Building Bazley's bound for ¹A₁, ³A₁ and ³B₂ in BHe₂⁷⁺ (isosceles triangle with apex angle 120°, R = 1.5 bohr)

Two electrons move in the continuum around fixed nuclei: He(1) and He(2) are each a distance R from B, at an angle of 120°, where R = 1.5. In atomic units Ĥ = h₁ + h₂ + 1/r₁₂, with h = −∇²/2 − 2/r_He(1) − 5/r_B − 2/r_He(2). Energies omit the nuclear repulsion, 2·10/1.5 + 4/2.598 ≈ 14.873. The point group is C2v, with He(1) at (0, 1.30, −0.42), B at (0, 0, 0.33) and He(2) at (0, −1.30, −0.42). In each of the sectors ¹A₁ (totally symmetric), ³A₁ and ³B₂ (transforming like y), the levels are E₀ ≤ E₁ ≤ …, with each multiplet counted once. Which configurations carry the lower bound on E₀?

Bounds are rounded outwards (lower ones down, upper ones up). Gaps and percentages come from the printed numbers.

The states of h below −1.98 are counted by the eigenvalues above 1 of its Birman–Schwinger kernel. Expanding that in 1950 Sturmians, with a bound on the rest, shows that eigenvalue number 29 is at most 0.979, so there are only 28: 12×a₁ + 7×b₂ + 6×b₁ + 3×a₂. Gaussian orbitals |i⟩ approximate those, and 3×b₁ + 7×a₁ + 4×b₂ + a₂ more, marked °, allow for correlation. Bounds on their residuals prove h ≥ Σ eᵢ|i⟩⟨i| − 1.98(1 − P), where P projects on all 43. These are the main ones used below, with their radius about the centre of charge, their mean inverse distance from each kind of centre (which shows where they sit) and their e:

orbital | √⟨r²⟩ | ⟨1/r_He(1)⟩ | ⟨1/r_B⟩ | e
1a₁ | 0.476 | 0.67 | 5.00 | −15.179
2a₁ | 1.17 | 1.06 | 1.09 | −6.567
1b₂ | 1.21 | 1.08 | 1.01 | −6.524
3a₁ | 1.2 | 0.63 | 1.29 | −5.357
2b₂ | 1.4 | 0.97 | 1.07 | −4.697
4a₁ | 1.4 | 0.96 | 1.05 | −4.600
5a₁ | 1.7 | 0.65 | 0.77 | −3.718
3b₂ | 1.9 | 0.62 | 0.69 | −3.430
6a₁ | 1.9 | 0.53 | 0.69 | −3.301
4b₂ | 2.2 | 0.64 | 0.50 | −2.792
11a₁ | 2.8 | 0.41 | 0.47 | −2.199
7b₂ | 3.2 | 0.40 | 0.44 | −2.074
13a₁° | 2.1 | 0.54 | 0.95 | −1.589
8b₂° | 1.7 | 1.34 | 0.78 | −1.119
15a₁° | 2.1 | 0.67 | 0.94 | −0.889
19a₁° | 0.79 | 0.70 | 6.76 | 6.202

Without repulsion a configuration has its bare energy, the sum of its e. A state with an electron outside P is only known to lie above −15.179 − 1.98 = −17.159, a ceiling on every bound from these orbitals. Bazley's projection restores part of the repulsion: by Cauchy–Schwarz, 1/r₁₂ is at least the operator that is (Q r₁₂ Q)⁻¹ on a set Q of configurations and 0 elsewhere, so that replacement lowers every level. A bound is set either by an eigenvalue of the matrix inside Q or by something left outside. Q starts from the lowest configuration. Each later step adds the lowest one outside if that holds the bound down, and otherwise the one that gains most at that step. The first few give a certificate: with their bare energies D on a diagonal and a rounded matrix M ≥ Q r₁₂ Q, completing squares in D + M⁻¹ − x leaves as many negative ones as there are eigenvalues below x. That is done with the exact M⁻¹ and shown rounded, without terms under 0.0005, and rounding M and x can leave it a little below the table's row for the same configurations. The conclusions use each table's last row, and not these short certificates.

¹A₁ has 19·20/2 (a₁⊗a₁) + 11·12/2 (b₂⊗b₂) + 9·10/2 (b₁⊗b₁) + 4·5/2 (a₂⊗a₂) = 311 configurations. From above, 128 correlated Gaussians give −27.3737, which leaves 2.9843 to recover from bare (1a₁)².

added to Q | its bare energy | bound set by | E₀ ≥ | recovered
(1a₁)² | −15.179 − 15.179 = −30.358 | Q's matrix | −28.074 | 76.5%
1a₁ 19a₁° | −15.179 + 6.202 = −8.977 | Q's matrix | −28.030 | 78.0%
1a₁ 2a₁ | −15.179 − 6.567 = −21.746 | Q's matrix | −27.995 | 79.2%
1a₁ 4a₁ | −15.179 − 4.600 = −19.779 | Q's matrix | −27.945 | 80.9%
1a₁ 3a₁ | −15.179 − 5.357 = −20.536 | Q's matrix | −27.926 | 81.5%
1a₁ 15a₁° | −15.179 − 0.889 = −16.068 | Q's matrix | −27.910 | 82.0%
1a₁ 13a₁° | −15.179 − 1.589 = −16.768 | Q's matrix | −27.897 | 82.5%
all 311 |  | Q's matrix | −27.632 | 91.3%

For the first three, with x = −28.004:

rows of M | rows of M⁻¹, to four decimals | diagonal of D + M⁻¹ − x
0.439  −0.072  −0.091 | 2.3637  0.2965  0.1794 | 0.0097
−0.072  0.591  −0.028 | 0.2965  1.7310  0.0606 | 20.7580
−0.091  −0.028  1.245 | 0.1794  0.0606  0.8177 | 7.0757

The quadratic form is about 20.758(v₂ + 0.014v₁ + 0.003v₃)² + 7.076(v₃ + 0.025v₁)² + 0.0010v₁². Outside Q nothing is below 1a₁ 3a₁ at −20.536, so E₀ ≥ −28.004, against the table's −27.995.

³A₁ has 19·18/2 (a₁⊗a₁) + 11·10/2 (b₂⊗b₂) + 9·8/2 (b₁⊗b₁) + 4·3/2 (a₂⊗a₂) = 268 configurations. From above, 256 correlated Gaussians give −20.8628, which leaves 0.8832 to recover from bare 1a₁ 2a₁.

added to Q | its bare energy | bound set by | E₀ ≥ | recovered
1a₁ 2a₁ | −15.179 − 6.567 = −21.746 | Q's matrix | −20.958 | 89.2%
1a₁ 4a₁ | −15.179 − 4.600 = −19.779 | Q's matrix | −20.942 | 91.0%
1a₁ 5a₁ | −15.179 − 3.718 = −18.897 | Q's matrix | −20.929 | 92.5%
1a₁ 6a₁ | −15.179 − 3.301 = −18.480 | Q's matrix | −20.923 | 93.2%
1a₁ 15a₁° | −15.179 − 0.889 = −16.068 | Q's matrix | −20.919 | 93.6%
1a₁ 11a₁ | −15.179 − 2.199 = −17.378 | Q's matrix | −20.915 | 94.1%
1a₁ 3a₁ | −15.179 − 5.357 = −20.536 | Q's matrix | −20.912 | 94.4%
all 268 |  | Q's matrix | −20.879 | 98.2%

For the first three, with x = −20.931:

rows of M | rows of M⁻¹, to four decimals | diagonal of D + M⁻¹ − x
1.270  −0.241  −0.209 | 0.8309  0.1413  0.1013 | 0.0159
−0.241  1.422  −0.007 | 0.1413  0.7273  0.0201 | 1.8793
−0.209  −0.007  1.724 | 0.1013  0.0201  0.5924 | 2.6264

The quadratic form is about 2.626(v₃ + 0.039v₁ + 0.008v₂)² + 1.879(v₂ + 0.075v₁)² + 0.0015v₁². Outside Q nothing is below 1a₁ 3a₁ at −20.536, so E₀ ≥ −20.931, against the table's −20.929.

³B₂ has 19·11 (a₁⊗b₂) + 9·4 (b₁⊗a₂) = 245 configurations. From above, 256 correlated Gaussians give −20.7997, which leaves 0.9033 to recover from bare 1a₁ 1b₂.

added to Q | its bare energy | bound set by | E₀ ≥ | recovered
1a₁ 1b₂ | −15.179 − 6.524 = −21.703 | Q's matrix | −20.902 | 88.7%
1a₁ 2b₂ | −15.179 − 4.697 = −19.876 | Q's matrix | −20.871 | 92.1%
1a₁ 3b₂ | −15.179 − 3.430 = −18.609 | Q's matrix | −20.858 | 93.5%
2a₁ 2b₂ | −6.567 − 4.697 = −11.264 | Q's matrix | −20.855 | 93.9%
2a₁ 1b₂ | −6.567 − 6.524 = −13.091 | Q's matrix | −20.852 | 94.2%
1a₁ 7b₂ | −15.179 − 2.074 = −17.253 | Q's matrix | −20.850 | 94.4%
1a₁ 8b₂° | −15.179 − 1.119 = −16.298 | Q's matrix | −20.848 | 94.7%
all 245 |  | Q's matrix | −20.817 | 98.1%

For the first three, with x = −20.86:

rows of M | rows of M⁻¹, to four decimals | diagonal of D + M⁻¹ − x
1.249  −0.330  −0.204 | 0.8734  0.2145  0.0985 | 0.0304
−0.330  1.343  0.002 | 0.2145  0.7973  0.0234 | 1.7813
−0.204  0.002  1.805 | 0.0985  0.0234  0.5651 | 2.8161

The quadratic form is about 2.816(v₃ + 0.035v₁ + 0.008v₂)² + 1.781(v₂ + 0.120v₁)² + 0.0013v₁². Outside Q nothing is below 1a₁ 4b₂ at −17.971, so E₀ ≥ −20.86, against the table's −20.858.

Taking out of the full Q every configuration with an orbital of one symmetry lowers the bounds by:

orbitals | ¹A₁ | ³A₁ | ³B₂
a₁ | 2.726 (to bare (1a₁)²) | 0.867 (to bare 1a₁ 2a₁) | 0.886 (to bare 1a₁ 1b₂)
b₂ | 0.034 | 0.009 | 0.886 (to bare 1a₁ 1b₂)
b₁ | 0.036 | 0.003 | 0.003
a₂ | 0.001 | under 0.001 | 0.003

The full bounds took 28 s. In the vector that attains each (uncertified), the slack comes from the projected repulsion and from replacing h by e. Those two parts reach from the unrounded bound up to that vector's own true energy, and so need not add up to the gap to the Gaussians' upper bound. That gap is also given relative to the ionization energy (the ion's ground energy, from a separate trial function, less this level's upper bound: −15.170 + 27.373 = 12.203 for ¹A₁, −15.170 + 20.862 = 5.692 for ³A₁, −15.170 + 20.799 = 5.629 for ³B₂).

sector | leading weights | true − projected repulsion | ⟨h₁ + h₂⟩ − bare | gap
¹A₁ | (1a₁)² 0.993, 1a₁ 2a₁ 0.0021, 1a₁ 4a₁ 0.0014 | 2.8909 − 2.6380 = 0.2529 | 0.0248 | 0.2583 (2.1%)
³A₁ | 1a₁ 2a₁ 0.981, 1a₁ 4a₁ 0.0081, 1a₁ 3a₁ 0.0061 | 0.8323 − 0.8279 = 0.0044 | 0.0122 | 0.0162 (0.28%)
³B₂ | 1a₁ 1b₂ 0.977, 1a₁ 2b₂ 0.019, 1a₁ 3b₂ 0.0021 | 0.8430 − 0.8384 = 0.0046 | 0.0125 | 0.0173 (0.31%)